Bounds on the addition energy of a seven-site cluster with nine bonds in the extended Hubbard model

The seven sites have one orbital each, and the nine bonds are 1–2–3–4–5, 1–6, 2–4, 2–5, 2–6 and 2–7. The Hamiltonian is H = −t Σ hᵢⱼ + U Σ nᵢ↑nᵢ↓ + V Σ (nᵢ − 1)(nⱼ − 1), where hᵢⱼ = Σσ (c†ᵢσ cⱼσ + h.c.) hops along a bond. Here t = 1, U = 3 and V = 1.5 on the bonds, so energies are in units of t.

E(N) is the lowest energy of this finite lattice model with N electrons and any spin. We bound Δ = E(5) + E(3) − 2E(4).

Bounds are rounded outwards (lower ones down, upper ones up). Differences and percentages come from the printed numbers.

The one-electron levels are −3.0704, −1.1663, −0.1985, 0, 1, 1.3482 and 2.0869, so four free electrons close a shell below a gap of 0.9678. Site by site, the frontier orbitals are (0.55, 0.09, −0.31, −0.45, −0.31, 0.55, 0.08) at −1.1663 and (0.22, −0.18, 0.11, 0.20, 0.11, 0.22, −0.90) at −0.1985. The interaction alone is least for occupations such as 0201000, 1201000 and 1211000, with 3, 4 and 5 electrons.

energy | N = 3 | N = 4 | N = 5 | second difference
free electrons | −7.3071 | −8.4734 | −8.6719 | 0.9678
least interaction energy | −3 | −3 | −1.5 | 1.5
best determinant found (upper bounds) | −6.425 | −7.582 | −7.609 | 1.130
numerical eigenvector (upper bounds) | −6.462 | −7.825 | −7.787 | 1.401

The numerical eigenvectors have spins 1/2, 0 and 1/2. To prove Δ > 0, lower bounds on E(3) and E(5) must add up to more than 2×(−7.825) = −15.650. For each N we minimize ⟨H⟩ over moments for which ⟨A†B⟩ is a positive semidefinite matrix and ⟨A†(Σnᵢ − N)⟩ = 0, averaging over the four permutations of the sites that preserve H, and verify the dual solution in interval arithmetic. For N = 3 and 5 every multiplet has a member with total Sᶻ = ½, so that is fixed too. Operators that lead to an impossible sector are set to annihilate the state. Rung 0 draws A and B from 1, cᵢσ, nᵢ, nᵢ↑nᵢ↓, cᵢ↑cᵢ↓ and the spins Sᵢ, and each later rung adds a family, all together with adjoints, spin-rotated images and i ↔ j.

rung | added | most moments | seconds | E(3) ≥ | E(4) ≥ | E(5) ≥ | Δ ≥ | Δ ≤
0 | – | 165 | 0.2 | −7.194 | −8.971 | −9.090 | −0.634 | 3.693
1 | nᵢ↓cᵢ↑ on the 7 sites | 233 | 0.2 | −7.100 | −8.700 | −8.678 | −0.128 | 3.151
2 | c†c and cc on all 21 pairs (the D, Q and G conditions) | 869 | 3.7 | −6.463 | −7.829 | −7.798 | 1.389 | 1.409
3 | Sᶻᵢcⱼ↑ + S⁻ᵢcⱼ↓ on the 9 bonds | 1046 | 5.1 | −6.463 | −7.828 | −7.797 | 1.390 | 1.407
4 | nᵢcⱼ↑ on the 9 bonds | 1326 | 7.9 | −6.463 | −7.827 | −7.794 | 1.393 | 1.405
5 | c†ⱼ↓cᵢ↑cᵢ↓ on the 9 bonds | 1671 | 12 | −6.463 | −7.827 | −7.791 | 1.396 | 1.405

Rung 2 is the first to prove Δ > 0. By the last, four electrons are favoured over both 3 and 5 for every chemical potential between −7.825 + 6.463 = −1.362 and −7.791 + 7.825 = 0.034. From rung 2 on, the interaction provably widens the free gap of 0.9678. Rung 2 shows that the determinants' 1.130 is too low. The last brackets on the three energies are 0.001, 0.002 and 0.004 wide, which makes that on Δ 0.009 wide, or 0.64% of the trial states' |Δ|.

Rung 5 gives these bounds when it is told less about the sector.

rung 5 with | E(3) ≥ | E(4) ≥ | E(5) ≥ | Δ ≥ | Δ ≤
no condition on Sᶻ | −6.464 | −7.827 | −7.799 | 1.387 | 1.405
only ⟨Σnᵢ⟩ = N | −6.466 | −7.833 | −7.854 | 1.330 | 1.417

These are some of the last rung's uncertified moments, with the symmetry-averaged trial states' in brackets.

moment | N = 3 | N = 4 | N = 5
⟨n₁⟩ | 0.239 (0.239) | 0.524 (0.524) | 0.693 (0.694)
⟨n₂⟩ | 1.465 (1.465) | 1.352 (1.353) | 1.191 (1.191)
⟨n₃⟩ | 0.164 (0.164) | 0.299 (0.299) | 0.369 (0.367)
⟨n₄⟩ | 0.684 (0.684) | 0.926 (0.926) | 1.018 (1.021)
⟨n₇⟩ | 0.045 (0.045) | 0.075 (0.075) | 0.665 (0.667)
Σ⟨nᵢ↑nᵢ↓⟩ | 0.578 (0.578) | 0.702 (0.704) | 0.776 (0.779)

Around other electron numbers, rung 5 gives:

N | E(N) ≥ | E(N) ≤ | Δ ≥ | trial Δ | Δ ≤
2 | −4.138 | −4.137 | – | – | –
3 | −6.463 | −6.462 | 0.959 | 0.962 | 0.964
4 | −7.827 | −7.825 | 1.396 | 1.401 | 1.405
5 | −7.791 | −7.787 | 0.273 | 0.305 | 0.313
6 | −7.474 | −7.444 | 0.937 | 0.978 | 1.038
7 | −6.160 | −6.123 | 0.458 | 0.493 | 0.567
8 | −4.314 | −4.309 | – | – | –